A waveguide of width 4 with one bulge

x | 0 | 3 | 5 | 7 | 13 | 17
ceiling | 4 | 3 | 6 | 8 | 8 | 5
floor | 0 | 1 | 2 | 2 | 2 | 1

Two hard walls run straight between these heights, and level beyond them. Bound the eigenvalues λₙ of −∇² below the continuum.

Bounds are rounded outwards (lower ones down, upper ones up), and all levels with the potential V are rounded down. Gaps and percentages come from the printed numbers.

The continuum's edge is π²/16 = 0.6168503. A cross-section of width w costs at least V = π²/w², so the lowest level of −f″ + Vf is a lower bound. Trial states f(x) times the local transverse ground state instead see W = V + (π²(a² + ab + b²)/3 + (a − b)²/4)/w², where a and b are the floor's and ceiling's slopes. So every level of −f″ + Wf is an upper bound (Born–Huang).

x | w | a, b | Ww²
0 to 3 | 4 to 2 | 1/3, −1/3 | 28π²/27 + 1/9 = 10.35
3 to 5 | 2 to 4 | 1/2, 3/2 | 25π²/12 + 1/4 = 20.81
5 to 7 | 4 to 6 | 0, 1 | 4π²/3 + 1/4 = 13.41
7 to 13 | 6 | 0, 0 | π² = 9.870
13 to 17 | 6 to 4 | −1/4, −3/4 | 61π²/48 + 1/16 = 12.61

At the energy edge − κ², the solution that decays on the left starts with f′/f = κ. By Sturm, a level lies lower exactly if f has a node or ends with f′/f < −κ. In unit steps, integrate with each step's least V at κ = 0.54, and with its largest W at κ = 0.49. The integration carries unrounded values.

to x | w there | least V | f′/f | largest W | f′/f
1 | 10/3 | 0.617 | 0.540 | 0.931 | 0.678
2 | 8/3 | 0.888 | 0.698 | 1.455 | 0.985
3 | 2 | 1.388 | 0.982 | 2.587 | 1.456
4 | 3 | 1.097 | 0.895 | 5.203 | 2.186
5 | 4 | 0.617 | 0.639 | 2.312 | 1.430
6 | 5 | 0.395 | 0.435 | 0.838 | 0.816
7 | 6 | 0.274 | 0.266 | 0.536 | 0.545
8 | 6 | 0.274 | 0.168 | 0.274 | 0.280
9 | 6 | 0.274 | 0.099 | 0.274 | 0.135
10 | 6 | 0.274 | 0.043 | 0.274 | 0.025
11 | 6 | 0.274 | −0.009 | 0.274 | −0.079
12 | 6 | 0.274 | −0.061 | 0.274 | −0.202
13 | 6 | 0.274 | −0.121 | 0.274 | −0.389
14 | 11/2 | 0.274 | −0.197 | 0.417 | −0.568
15 | 5 | 0.326 | −0.244 | 0.504 | −0.980
16 | 9/2 | 0.395 | −0.231 | 0.622 | −8.1
17 | 4 | 0.487 | −0.099 | 0.788 | node

The first ends above −0.54 with no node, so no level is below 0.3252. The second has a node, so λ₁ ≤ 0.3768. These and finer steps give these levels, where with V only the first is a bound:

step | levels with V | with W
1 | 0.3304, 0.4825 | 0.3719, 0.61078
1/4 | 0.3374, 0.5038 | 0.3636, 0.5858
1/32 | 0.3396, 0.5105 | 0.3615, 0.5789

Cutting off a lead 1.5 widths down with a Robin wall of coefficient κ leaves a tail that costs at least its threshold minus κ². So λₙ is at least the smaller of that and the cut region's n-th level, which finite elements bound by Lehmann–Goerisch. The same functions, with tails that decay at the rate κ, give upper bounds. Binding is the edge minus the upper bound.

n | κ | lower | upper | binding/edge | gap/binding
1 | 0.5095 | 0.357182 | 0.357183 | 42.1% | 0.00039%
2 | 0.2297 | 0.564037 | 0.564040 | 8.56% | 0.0057%

Neumann cuts at x = 0 and 17 leave level 3 at or above 0.7587, so exactly two levels lie below the edge. Of the binding energies of the first two, in steps of 1/32, V gives 107% and 201%, and W gives 98% and 72%.